⁶³Ni in the p3/2–f5/2–p1/2–g9/2 shell model with a Gaussian force, spin 1/2

⁶³Ni is modelled as seven neutrons outside an inert ⁵⁶Ni core, in the finite basis of the orbits 1p3/2, 0f5/2, 1p1/2 and 0g9/2 at ε = 0, 0.8, 1.1 and 3.5 MeV. They interact only through the force v exp(−r₁₂²/b²), for oscillator orbitals of length b, with v = −24 MeV in spin singlets and 12 MeV in triplets. Bound E, the lowest of the 480 levels with spin I = 1/2 and either parity.

Bounds are rounded outwards (lower ones down, upper ones up). Gaps come from the printed numbers.

Some diagonal elements of the interaction V, in MeV:
p3/2–p3/2, J = 0, 2: −1.33, −0.18
p3/2–f5/2, J = 1…4: 0.60, 0.21, 0.15, −0.42
p3/2–p1/2, J = 1, 2: 0.43, −0.79
f5/2–f5/2, J = 0, 2, 4: −0.69, −0.17, 0.05
f5/2–p1/2, J = 2, 3: −0.32, 0.26
p1/2–p1/2, J = 0: −0.45
Between J = 0 pairs in p3/2, f5/2, p1/2, g9/2, V ≈ [−1.33, −0.50, −1.25, −0.50; −0.50, −0.69, −0.26, −1.49; −1.25, −0.26, −0.45, −0.46; −0.50, −1.49, −0.46, −0.95].

Average over all determinants of (p3/2)⁴ (f5/2)³. Pair counts times means of the unrounded V are 6·(−0.372) for p3/2–p3/2, 12·0.007 for p3/2–f5/2 and 3·(−0.076) for f5/2–f5/2. With Σε = 2.4, this centroid, taken without regard to spin, is 0.02.

H is the sum over 21 pairs of V + (ε₁ + ε₂)/6, whose lowest eigenvalues are at least −2.759 (J = 0⁺), −1.510 (J = 2⁺), −0.982 (J = 0⁺) and −0.400 (J = 4⁺). So E ≥ 21·(−2.759) ≥ −57.94. By Sasaki's bound one pair state holds at most (7 − 1)/2 = 3 pairs, so filling the multiplets gives E ≥ 3·(−2.759) + 15·(−1.510) + 3·(−0.982) ≥ −33.88.

Minimizing ⟨H⟩ over two-body density matrices that obey necessary conditions gives a lower bound. Coupled to good angular momentum, the matrix has 65 entries, with ⟨I²⟩ = 3/4. D, Q and G require ⟨O†O⟩ ≥ 0 for O = aa, a†a† and a†a, and T1 and T2 require ⟨O†O + OO†⟩ ≥ 0 for a†a†a† and a†a†a, in blocks labelled by the rank and parity of O. Where a row's optimum clearly violates a block not yet imposed, one is named.
conditions | blocks, largest size | E ≥ | gap | violated eigenvalue | time
D | 13, 6 | −45.04 | 1930% | G(1⁺): −4.0 | 30 ms
DQ | 26, 6 | −42.36 | 1809% | G(1⁺): −2.5 | 50 ms
DG | 29, 9 | −3.76 | 70% | Q(0⁺): −0.24 | 70 ms
DQG | 42, 9 | −3.67 | 66% | T2(7/2⁻): −0.062 | 90 ms
+T1 | 63, 16 | −3.62 | 64% | T2(7/2⁻): −0.020 | 0.2 s
+T2 | 88, 50 | −3.51 | 59% | – | 1 s
From above, diagonalization in the better parity sector (6,700 states, 0.9 s) gives −2.20. So −3.51 ≤ E ≤ −2.20 MeV, with the lower bound from the +T2 row, whose own certificate isn't printed. Gaps to that upper bound are shares of 2.22 MeV, the trial state's gain below the centroid.

In the trial state, the DQG certificate's squares make up its gap of 1.47 MeV (G 91%, D 5%, Q 4%). Of its 16 G blocks, these matter most. Listed, from unrounded values, are the lowest eigenvalue at the DQ optimum, the MeV lost if the block is dropped, its squares' value in the trial state, and the main transitions in its leading square.
block | eigenvalue | loss | value | transitions
(1⁺) | −2.50 | 7.7 | 0.74 | 62% g9/2→g9/2, 10% f5/2→f5/2, 9% p1/2→p3/2
(3⁺) | −2.50 | 0.15 | 0.18 | 98% g9/2→g9/2
(2⁻) | −1.05 | 0.10 | 0.02 | 92% g9/2→f5/2, 8% f5/2→g9/2
(2⁺) | −2.50 | 0.038 | 0.32 | 39% f5/2→p3/2, 31% p1/2→p3/2, 11% p3/2→p1/2
(3⁻) | −0.73 | 0.037 | 0.01 | 51% g9/2→p3/2, 44% g9/2→f5/2, 4% f5/2→g9/2
(4⁻) | −0.73 | 0.024 | 0.04 | 56% g9/2→p3/2, 20% g9/2→f5/2, 19% g9/2→p1/2

The orbits' occupations (uncertified), and the number of pairs in the fullest J = 0 state:
optimum | p3/2 | f5/2 | p1/2 | g9/2 | pairs
DQ | 2.00 | 2.36 | 1.00 | 1.64 | 14.78
DQG | 3.65 | 1.50 | 1.64 | 0.21 | 1.50
+T1 | 3.63 | 1.58 | 1.55 | 0.23 | 1.59
+T2 | 3.70 | 1.49 | 1.61 | 0.20 | 1.53
diagonalization | 3.82 | 1.99 | 1.00 | 0.18 | 1.27

With ⟨H⟩ ≤ −2.2 added, the last rung proves that the lowest state has, on average, 2.20 to 4.00 nucleons in p3/2, 0.51 to 3.66 in f5/2, 0.09 to 2.00 in p1/2 and 0.00 to 1.10 in g9/2.